24 free fermions in a floor plan of ten rectangles

A · · · · ·
B C D E F G
H I J · · ·

The lettered columns are 3, 1, 2, 2, 2 and 1 wide, and the rows, from the top, 1, 1 and 1 high. Spinless fermions fill the lowest 24 levels λₙ of the continuum −∇² in their union, which has hard walls. Bound each level and the total energy. Is Weyl's two-term formula a bound?

Bounds are rounded outwards (lower ones down, upper ones up). Gaps and percentages come from the printed numbers.

With area 20, the Li–Yau bound on the sum is 2π×24²/20 ≥ 180.9. Cutting the region into rectangles, and freeing each side that isn't entirely wall, lowers every level. A rectangle's levels are π² times the sum of (half-waves/length)² along x and y:

piece | size | hard on | levels/π²
ABH | 3×3 | left, bottom, top | (1/6)² + (1/3)² = 5/36; (1/2)² + (1/3)² = 13/36; (1/6)² + (2/3)² = 17/36; (1/2)² + (2/3)² = 25/36; (5/6)² + (1/3)² = 29/36; (1/6)² + 1 = 37/36; (5/6)² + (2/3)² = 41/36; (1/2)² + 1 = 5/4; (7/6)² + (1/3)² = 53/36; (5/6)² + 1 = 61/36; (1/6)² + (4/3)² = 65/36; (7/6)² + (2/3)² = 65/36; too high: (1/2)² + (4/3)² = 73/36
CDIJ | 3×2 | bottom, top | 0 + (1/2)² = 1/4; (1/3)² + (1/2)² = 13/36; (2/3)² + (1/2)² = 25/36; 0 + 1 = 1; (1/3)² + 1 = 10/9; 1 + (1/2)² = 5/4; (2/3)² + 1 = 13/9; too high: 1 + 1 = 2
EFG | 5×1 | right, bottom, top | (1/10)² + 1 = 101/100; (3/10)² + 1 = 109/100; (1/2)² + 1 = 5/4; (7/10)² + 1 = 149/100; (9/10)² + 1 = 181/100; too high: (11/10)² + 1 = 221/100

Hard partitions raise every level:

piece | size | levels/π²
ABH | 3×3 | (1/3)² + (1/3)² = 2/9; (1/3)² + (2/3)² = 5/9; (2/3)² + (1/3)² = 5/9; (2/3)² + (2/3)² = 8/9; (1/3)² + 1 = 10/9; 1 + (1/3)² = 10/9; (2/3)² + 1 = 13/9; 1 + (2/3)² = 13/9; (1/3)² + (4/3)² = 17/9; (4/3)² + (1/3)² = 17/9; 1 + 1 = 2; (2/3)² + (4/3)² = 20/9; (4/3)² + (2/3)² = 20/9; too high: 1 + (4/3)² = 25/9
CDIJ | 3×2 | (1/3)² + (1/2)² = 13/36; (2/3)² + (1/2)² = 25/36; (1/3)² + 1 = 10/9; 1 + (1/2)² = 5/4; (2/3)² + 1 = 13/9; 1 + 1 = 2; (4/3)² + (1/2)² = 73/36; too high: (1/3)² + (3/2)² = 85/36
EFG | 5×1 | (1/5)² + 1 = 26/25; (2/5)² + 1 = 29/25; (3/5)² + 1 = 34/25; (4/5)² + 1 = 41/25; 1 + 1 = 2; too high: (6/5)² + 1 = 61/25

Crouzeix–Raviart levels μₙ on triangles of diameter at most h give 1/λₙ ≤ 1/μₙ + (0.1893h)² (Liu). This proves λ₂₆ ≥ 21.8, which lets the Lehmann–Goerisch method turn 25 piecewise polynomial Ritz functions into lower bounds. Level by level, there are four lower bounds and two upper ones:

n | ≥ cut | ≥ enclosing 11×3 box | ≥ Liu | ≥ Lehmann | ≤ Ritz | ≤ partitioned
1 | 1.37 | 1.17 | 1.89 | 1.8988 | 1.8989 | 2.20
2 | 2.46 | 1.42 | 3.07 | 3.0837 | 3.0838 | 3.57
3 | 3.56 | 1.83 | 4.27 | 4.2998 | 4.2999 | 5.49
4 | 3.56 | 2.40 | 5.37 | 5.4086 | 5.4087 | 5.49
5 | 4.66 | 3.13 | 5.95 | 6.0026 | 6.0027 | 6.86
6 | 6.85 | 4.03 | 7.89 | 7.9705 | 7.9706 | 8.78
7 | 6.85 | 4.46 | 8.80 | 8.9036 | 8.9038 | 10.27
8 | 7.95 | 4.71 | 9.98 | 10.1105 | 10.1106 | 10.97
9 | 9.86 | 5.09 | 10.22 | 10.3362 | 10.3363 | 10.97
10 | 9.96 | 5.12 | 10.43 | 10.5668 | 10.5670 | 10.97
11 | 10.14 | 5.69 | 10.89 | 11.0158 | 11.0159 | 11.45
12 | 10.75 | 6.31 | 11.30 | 11.4373 | 11.4375 | 12.34
13 | 10.96 | 6.42 | 12.23 | 12.3904 | 12.3906 | 13.43
14 | 11.24 | 7.32 | 12.44 | 12.6071 | 12.6074 | 14.26
15 | 12.33 | 7.70 | 13.46 | 13.6453 | 13.6456 | 14.26
16 | 12.33 | 8.38 | 13.97 | 14.1541 | 14.1543 | 14.26
17 | 12.33 | 9.25 | 14.79 | 15.0160 | 15.0165 | 16.19
18 | 14.25 | 9.60 | 15.48 | 15.7378 | 15.7386 | 18.65
19 | 14.53 | 9.95 | 16.35 | 16.6068 | 16.6081 | 18.65
20 | 14.70 | 10.19 | 17.77 | 18.0845 | 18.0874 | 19.74
21 | 16.72 | 10.60 | 18.19 | 18.5298 | 18.5308 | 19.74
22 | 17.82 | 10.96 | 18.81 | 19.1848 | 19.1899 | 19.74
23 | 17.82 | 10.99 | 19.40 | 19.7330 | 19.7399 | 20.02
24 | 17.86 | 11.17 | 20.27 | 20.6752 | 20.6913 | 21.94

Below, bracketing sums the cut and partitioned columns, and the finer Liu row and the last row sum theirs. The other rows are separate runs. Rows with a polynomial degree use Lehmann–Goerisch and Ritz, on meshes that are plain or graded towards the re-entrant corners. Liu's totals are compared with the last upper bound.

method | size | total ≥ | total ≤ | gap/upper | time
bracketing | 3 and 3 pieces | 250 | 311 | 20% | –
Liu, h = 0.56 | 510 edges | 234.1 | – | 19% | 90 ms
Liu, h = 0.14 | 8520 edges | 283.2 | – | 1.5% | 1.7 s
degree 2 | 151 functions | no bound, as Ritz value 25 is 24.89 | 310.7 | – | 10 ms
degree 3 | 361 functions | 269 | 290 | 7.2% | 40 ms
degree 3, graded | 565 functions | 273 | 289 | 5.5% | 60 ms
degree 5, graded | 2211 functions | 287.399 | 287.437 | 0.013% | 0.2 s

With perimeter 28, Weyl's (20λ − 28√λ)/(4π) = n − 1/2 gives 2.55, 3.60, 4.56, 5.47, 6.36, 7.22, 8.06, 8.89, 9.70, 10.5, 11.3, 12.1, 12.9, 13.7, 14.4, 15.2, 16.0, 16.7, 17.5, 18.2, 19.0, 19.7, 20.5, 21.2. It is over 0.6% too high for n = 1, 2, 3, 4, 5, 11, 12, 13, 14, 15, 16, 17, 18, 19, 20, 21, 22, 23 and 24 and over 0.6% too low for n = 6, 7, 8, 9 and 10, so it bounds the levels from neither side. Its total is 295.